Ground-state bootstrap of a double well coupled to three harmonic modes

On the whole of ℝ⁴, with ħ = 1, H = ½(p_x² + p_y² + p_z² + p_w²) + V and
  V = 0.25(x² − 1)² + 3y² + 0.25x²y² + (z − x²)² + 0.5(w − z)².
Bound the ground energy E₀ on both sides.

Bounds, including derived ones, are rounded outwards (lower ones down, upper ones up). Widths and growth factors come from the printed numbers, and keep two significant digits.

Expanded, V = 1.25x⁴ + 0.25x²y² − 2x²z − 0.5x² + 3y² + 1.5z² − zw + 0.5w² + 0.25. The ground state is invariant under y → −y and x → −x. The partial derivatives of V are
  V_x = 5x³ + 0.5xy² − 4xz − x
  V_y = 0.5x²y + 6y
  V_z = −2x² + 3z − w
  V_w = −z + w
Stationarity, ⟨[H, O]⟩ = 0, gives
  O = xp_x: ⟨p_x²⟩ = 5⟨x⁴⟩ + 0.5⟨x²y²⟩ − 4⟨x²z⟩ − ⟨x²⟩
  O = yp_y: ⟨p_y²⟩ = 0.5⟨x²y²⟩ + 6⟨y²⟩
  O = zp_z: ⟨p_z²⟩ = −2⟨x²z⟩ + 3⟨z²⟩ − ⟨zw⟩
  O = wp_w: ⟨p_w²⟩ = −⟨zw⟩ + ⟨w²⟩
  O = p_z: −2⟨x²⟩ + 3⟨z⟩ − ⟨w⟩ = 0
  O = p_w: −⟨z⟩ + ⟨w⟩ = 0
So E₀ = ⟨ε⟩, with ε = 3.75x⁴ + 0.75x²y² − 5x²z − x² + 6y² + 3z² − 2zw + w² + 0.25.

Every state has ⟨O†O⟩ ≥ 0, and the ground state also has ⟨O†[H, O]⟩ ≥ 0, as O cannot lower its energy. For O = ∂_x + W, with a polynomial W, these are ⟨P⟩ ≥ 0 and ⟨N⟩ ≥ 0, where
  P = xV_x + W² − W_x, N = ½V_xx − 2WV_x + 0.5|∇W|², and likewise in the other variables.

From below:
  O = ∂_x + 0.4x: P₁ = 5x⁴ + 0.5x²y² − 4x²z − 0.84x² − 0.4
  O = ∂_y + 2.3y: P₂ = 0.5x²y² + 11.29y² − 2.3
  O = ∂_z + 1.6z − 0.4w − 1.2x²: P₃ = 1.44x⁴ − 5.84x²z + 0.96x²w + 5.56z² − 2.28zw + 0.16w² − 1.6
  O = ∂_w − 0.4z + 0.9w − 0.5x²: P₄ = 0.25x⁴ + 0.4x²z − 0.9x²w + 0.16z² − 1.72zw + 1.81w² − 0.9
  ε − 0.5P₁ − 0.5P₂ − 0.5P₃ − 0.5P₄ = 0.405x⁴ + 0.25x²y² − 0.28x²z − 0.03x²w − 0.58x² + 0.355y² + 0.14z² + 0.015w² + 2.85
This equals 2.5 + 0.355y² + 0.25x²y² + vᵀGv, where the positive pivots of G's Gaussian elimination show that it is a sum of squares:
  v = (w, z, x², 1), G = [0.015, 0, −0.015, 0; 0, 0.14, −0.14, 0; −0.015, −0.14, 0.405, −0.29; 0, 0, −0.29, 0.35], pivots ≈ 0.015, 0.14, 0.25, 0.014
Hence E₀ ≥ 2.5.

From above:
  O = ∂_x + 4.9x: N₅ = −49x⁴ − 4.9x²y² + 39.2x²z + 17.3x² + 0.25y² − 2z + 11.505
  O = ∂_y + 2.7y: N₆ = −2.7x²y² + 0.25x² − 32.4y² + 6.645
  O = ∂_z + 1.7z − 0.1w: N₇ = 6.8x²z − 0.4x²w − 10.2z² + 4zw − 0.2w² + 2.95
  O = ∂_w − 0.1z + w: N₈ = −0.2z² + 2.2zw − 2w² + 1.005
  −ε − 0.0833N₅ − 0.186N₆ − 0.334N₇ − 0.567N₈ + 0.069V_z + 0.189V_w = 0.3317x⁴ + 0.16037x²y² − 0.53656x²z + 0.1336x²w − 0.62559x² + 0.005575y² + 0.5202z² − 0.5834zw + 0.2008w² + 0.1846z + 0.12w − 3.9994715
This equals −4.42 + 0.005575y² + 0.16037x²y² + vᵀGv:
  v = (w, z, x², 1), G = [0.2008, −0.2917, 0.0668, 0.06; −0.2917, 0.5202, −0.26828, 0.0923; 0.0668, −0.26828, 0.3317, −0.312795; 0.06, 0.0923, −0.312795, 0.4205285], pivots ≈ 0.20, 0.096, 0.0055, 0.032
Hence E₀ ≤ 4.42.

Give weight 1 to x and y and weight 2 to z, w and each momentum. Both conditions, for all O up to a total weight, and stationarity, for products of two such O, form a semidefinite program in the moments. Its least and greatest ⟨H⟩ bound E₀, and its duals are checked exactly. The width between the bounds is relative to the zero-point energy, E₀ − min V ≈ 3.21.

constraints | free moments | lower | upper | width | seconds
⟨V⟩ with position moments only | 14 | 0 | none | — | 0.06
weight 2, without ⟨O†[H, O]⟩ ≥ 0 | 11 | 2.64 | none | — | 0.09
weight 2 (12 operators) | 11 | 2.64 | 4.14 | 0.47 | 0.1
weight 3 (28 operators) | 36 | 3.2042 | 3.308 | 0.032 | 0.3
weight 4 (72 operators) | 87 | 3.211190 | 3.21154 | 1.1×10⁻⁴ | 3
weight 5 (144 operators) | 226 | 3.2112855 | 3.21128875 | 1.0×10⁻⁶ | 47

Trial states give E₀ ≤ 3.34 (Hartree product) and E₀ ≤ 3.2112887 (20 oscillator states a variable). The bootstrap's upper bound passes the first at weight 3.

With constraints left out at weight 4, each bound's distance from the opposite end of the best interval, [3.2112855, 3.2112887], grows by the factor in brackets:

restriction | lower | upper
no product of two momenta | 3.2101 (×12) | 3.2129 (×6.3)
no O above weight 2 mixes variables | 3.173 (×390) | 3.37 (×620)
no O above weight 2 mixes three variables | 3.211190 (×1.0) | 3.21155 (×1.0)
⟨O†[H, O]⟩ ≥ 0 only to weight 3, stationarity kept | 3.2086 (×27) | 3.307 (×380)
no O of weight 4 acts on y | 3.21114 (×1.5) | 3.2124 (×4.4)

The same constraints bound other means. The further columns are uncertified.

mean of | certified at weight 4 | a loose optimum at weight 2, without ⟨O†[H, O]⟩ ≥ 0 | Hartree product state
z | [0.40795, 0.40838] | 1.18 | 0.36
w | [0.40795, 0.40838] | 1.18 | 0.36
x² | [0.40795, 0.40838] | 1.18 | 0.36
y² | [0.20080, 0.20081] | 0.20 | 0.20
z² | [0.54375, 0.54410] | 1.72 | 0.42
w² | [0.79513, 0.79550] | 1.99 | 0.63
x²y² | [0.08066, 0.08076] | 0 within 10⁻⁴ | 0.072
zw | [0.33951, 0.33988] | 1.53 | 0.13
y²w² | [0.15928, 0.15936] | not fixed | 0.13

The covariance of x² and y² is in [−0.00135, −0.00115], so they are anticorrelated. O = x + 0.56xz + 0.3xw − 0.16x³ − 0.01xy² has zero mean, ⟨O[H, O]⟩ ≤ 0.8654 and ⟨O²⟩ ≥ 0.8122, so E₁ − E₀ ≤ 1.066 (diagonalization gives 0.689). The variance of y is at least 0.2, so the dipole sum rule makes its polarizability at least 4 × 0.2² ≥ 0.160.